Free energy of the Blume–Capel model on a two-dimensional net with coordination 4 and 5

The infinite net has sites A, B and C in each cell (x,y). The bonds are A–A(0,1), A–B(−1,0), A–C, A–C(0,−1), B–B(0,1), B–C, B–C(0,−1) and their translates, where a bare letter means cell 0. Each site has a spin σ = +1, 0 or −1. The Boltzmann weight has a factor (1/2)^(σᵢσⱼ) for each bond and (1/2)^(σᵢ²) for each site. Z sums these weights on a box of N sites with free boundaries. Bound p = lim (ln Z)/N, which is −βf per site.

Bounds are rounded outwards (lower ones down, upper ones up). Gaps and percentages come from the printed numbers.

Label sublattices by y mod 2, and give the states +, 0, − independent probabilities (4/9, 4/9, 1/9) on A₀ and B₁; (1/9, 4/9, 4/9) on A₁ and B₀; (1/4, 1/2, 1/4) on C. By Gibbs–Bogoliubov, p is at least any state's entropy plus its mean log weight, here 0.9899 − (1/9) ln(1/2) + (29/54) ln(1/2), so p ≥ 0.6946.

Order the sites by y, then x, then letter, and write the weight as a product of one factor W per site, which depends on that site and on a few earlier ones, its shield. Summing over the last site turns its W into a number R(shield), and so on backwards, so each site multiplies Z by between min R and max R. Moving a positive factor from some sites in one W to their translates in another leaves p unchanged, and can make R more even. Each site is numbered 0, and its shield 1, 2, … is the first k of its list, but always includes those before the semicolon, with which it interacts.
A: B(−1,0), C(0,−1), A(0,−1); B(0,−1), C(−1,0), C(1,−1), A(1,−1)
B: C(0,−1), B(0,−1); A, C(1,−1), A(1,−1), B(1,−1), C(−1,0)
C: B, A; C(−1,0), B(−1,0), C(1,−1), A(1,−1), B(1,−1)
Shield states are listed up to reversing all spins.

With nothing moved, only the sites that interact with site 0 matter.
A: W = (1/2)^(σ₀² + σ₀σ₁ + σ₀σ₂ + σ₀σ₃), so R(+++) = 1/16 + 1 + 4 = 81/16, R(++0) = R(+0+) = R(0++) = 1/8 + 1 + 2 = 25/8, R(+0−) = R(+−0) = R(0+−) = R(000) = 2×1/2 + 1 = 2, and otherwise R = 9/4.
B: W = (1/2)^(σ₀² + σ₀σ₁ + σ₀σ₂), so R(++) = 1/8 + 1 + 2 = 25/8, R(+0) = R(0+) = 1/4 + 2 = 9/4, R(+−) = R(00) = 2×1/2 + 1 = 2.
C: W = (1/2)^(σ₀² + σ₀σ₁ + σ₀σ₂), so R(++) = 1/8 + 1 + 2 = 25/8, R(+0) = R(0+) = 1/4 + 2 = 9/4, R(+−) = R(00) = 2×1/2 + 1 = 2.
Hence 2 × 2 × 2 ≤ e^(3p) ≤ 81/16 × 25/8 × 25/8, and 0.693 ≤ p ≤ 1.301.

At k = 2, move factors from 2 of B to 0 of B; 1 of B to 0 of C; 2,3 of A to 0,2 of C and 1,2 of B to 0,1 of C.
A: W = (1/2)^(σ₀² + σ₀σ₁ + σ₀σ₂ + σ₀σ₃) · (2/3)^(σ₂σ₃), so R(+++) = R(++−) = R(+−+) = 1/24 + 2/3 + 8/3 = 27/8, R(++0) = R(+0+) = 25/8, R(+00) = R(0+0) = R(00+) = 9/4, R(+0−) = R(+−0) = R(000) = 2, R(+−−) = 2×2/3 + 1/6 = 3/2, R(0++) = 25/12, R(0+−) = 3.
B: W = (1/2)^(σ₀² + σ₀σ₁ + σ₀σ₂) · (8/7)^(σ₀² − σ₁² − σ₂²) · (4/5)^(σ₁σ₂), so R(++) = 7/80 + 49/80 + 7/5 = 21/10, R(+0) = R(0+) = 1/4 + 7/8 + 1 = 17/8, R(+−) = 2×35/64 + 245/256 = 525/256, R(00) = 2×4/7 + 1 = 15/7.
C: W = (1/2)^(σ₀² + σ₀σ₁ + σ₀σ₂) · (8/7)^(σ₀²) · (3/2)^(σ₀σ₂) · (5/4)^(σ₀σ₁), so R(++) = 15/56 + 1 + 128/105 = 2089/840, R(+0) = 5/14 + 1 + 32/35 = 159/70, R(+−) = 10/21 + 1 + 24/35 = 227/105, R(0+) = 3/7 + 1 + 16/21 = 46/21, R(00) = 2×4/7 + 1 = 15/7.
Hence 3/2 × 525/256 × 15/7 ≤ e^(3p) ≤ 27/8 × 15/7 × 2089/840, and 0.628 ≤ p ≤ 0.964.

Next, arbitrary moved factors are optimized for each side separately, the lower one by a local search. The upper bound is then the Markov entropy decomposition, which replaces the entropy per site by that of a site given its shield. Gaps are relative to Δ = p − 0.6365, the gain over uniformly random states, which is 0.196 at the midpoint of the best bounds.
k | shield states | p ≥ | p ≤ | gap/Δ | time
2 | 24 | 0.744 | 0.889 | 74% | 0.08 s
3 | 42 | 0.762 | 0.882 | 61% | 0.1 s
4 | 123 | 0.781 | 0.871 | 46% | 0.2 s
5 | 366 | 0.819 | 0.843 | 12% | 0.2 s
6 | 1,095 | 0.8273 | 0.8368 | 4.8% | 0.6 s
7 | 3,282 | 0.8291 | 0.8352 | 3.1% | 4 s

Adding C(−1,0) for A, A(1,−1) for B and C(1,−1) for C at k = 5 divides the gap by 3.8, while adding A for B and C(−1,0) for C at k = 3 removes 17% of it. The Bethe approximation, 0.8713, lies 18% of Δ above the best upper bound. At k = 5, the upper bound is 1.301 with nothing moved, 1.137 with one-site factors, 0.847 with pairs and 0.843 with triples, as with all factors.

The local distribution that attains the k = 7 upper bound has, uncertified, ⟨σᵢσⱼ⟩ = −0.186 and ⟨σᵢ²⟩ = 0.619, against −0.048 and 0.537 in the product state. With the weight (1/2)^(σᵢ²) changed to w^(σᵢ²), the bounds on p are these.
w | product state ≥ | k = 5 ≥ | k = 5 ≤
1/5 | 0.336 | 0.3839 | 0.3888
1/3 | 0.510 | 0.597 | 0.612
2/5 | 0.587 | 0.691 | 0.710
1/2 | 0.694 | 0.819 | 0.843
3/5 | 0.801 | 0.933 | 0.961
2/3 | 0.870 | 1.003 | 1.033
4/5 | 0.998 | 1.130 | 1.163